The best order of 4 unequal line charges in a linear harmonic trap

4 classical particles move on the x axis: 1 of kind A (charge q = 1, trap energy 2x²), 2 of kind B (charge q = 2, trap energy 2x²) and 1 of kind C (charge q = 4, trap energy 1.5x²). A pair at distance r adds −qq′ ln r. Find the order in the ground state, and enclose its energy E₀.

Bounds, including the cost of other orders, are rounded outwards (lower ones down, upper ones up), and the closest rival's energy down and its slack up. Percentages come from the printed bounds.

Clusters first. Write each trap energy as kx²/2. The k total 15, so Lagrange's identity bounds the trap energy below by Σ_pairs kk′r²/30, and each pair can be minimized alone.
pair | number | energy | best r | minimum
AB | 2 | (8/15)r² − 2 ln r | 1.369 | 0.3714
AC | 1 | (2/5)r² − 4 ln r | 2.236 | −1.2189
BB | 1 | (8/15)r² − 4 ln r | 1.936 | −0.6435
BC | 2 | (2/5)r² − 8 ln r | 3.162 | −5.2103
So E₀ ≥ −11.55. The sum of a triple's three such pair energies has the minimum (certified as below) BAB 0.335 (×1), BAC −6.000 (×2), BBC −9.945 (×1). Each pair lies in 2 triples, and dividing the total by 2 gives E₀ ≥ −10.81.

In a fixed order each pair energy is convex in x′ − x, so it lies above its tangent at trial positions, a constant force qq′/r. The particles then decouple. With G the net force on one from the others, minimizing kx²/2 − Gx gives E ≥ E_trial − Σ (kx − G)²/(2k) for that whole order. Take BBAC at −1.62, −0.47, 0.35, 2.32. For each later particle, a row gives the distance, the pair energy and the force on that particle.
B₁ | 1.15, −0.55905, 3.478 | 1.97, −1.35607, 1.015 | 3.94, −10.96945, 2.03
B₂ | 0.82, 0.3969, 2.439 | 2.79, −8.20833, 2.867
A₃ | 1.97, −2.71213, 2.03
particle | G | kx | slack
B₁ | −6.523 | −6.48 | 0.00023
B₂ | −1.828 | −1.88 | 0.00034
A₃ | 1.424 | 1.4 | 7.2×10⁻⁵
C₄ | 6.927 | 6.96 | 0.00018
The rows' pair energies sum to −12.88457 − 7.81143 − 2.71213, and the trap adds 14.00920. The minimum for BBAC is therefore in [−9.3998, −9.3989].

trial for BBAC | lower | upper | gap/(Σ_pairs qq′)
equal spacing 1.3 from −1.85, matched to the equilibrium | −11.1 | −8.1 | 11%
equilibrium rounded to 0.1 | −9.455 | −9.373 | 0.29%
equilibrium rounded to 0.01 | −9.39975 | −9.39892 | 0.0030%
equilibrium rounded to 0.001 | −9.3992354 | −9.3992338 | 5.7×10⁻⁶%
Here Σ_pairs qq′ = 28. Measured from the final upper bound, the cluster bounds leave 7.7% and 5.0%.

The closest rival, BABC, taken at −1.5, −0.5, 0.3, 2.4, has the unbalanced forces −0.274, 0.121, −0.287, 0.04, so it can't go below its energy less its slack, −9.168 − 0.022 = −9.19. Certifying all 6 orders (up to reflection) at their equilibria, in interval arithmetic, took 0.01 s.
rank | order | spacings | E, at least
1 | BBAC | 1.16, 0.82, 1.96 | −9.3992347
2 | BABC | 1.04, 0.77, 2.13 | −9.178
3 | ABBC | 0.62, 1.06, 2.13 | −7.00
4 | BACB | 1.06, 1.12, 1.40 | −2.44
5 | ACBB | 0.75, 1.56, 1.14 | −1.03
6 | ABCB | 0.59, 1.45, 1.38 | −0.01
The first equilibrium's energy is at most −9.3992346. So −9.3992347 ≤ E₀ ≤ −9.3992346, and the ground state is BBAC. Any inequivalent order costs at least 0.22 more, about 0.79% of Σ_pairs qq′.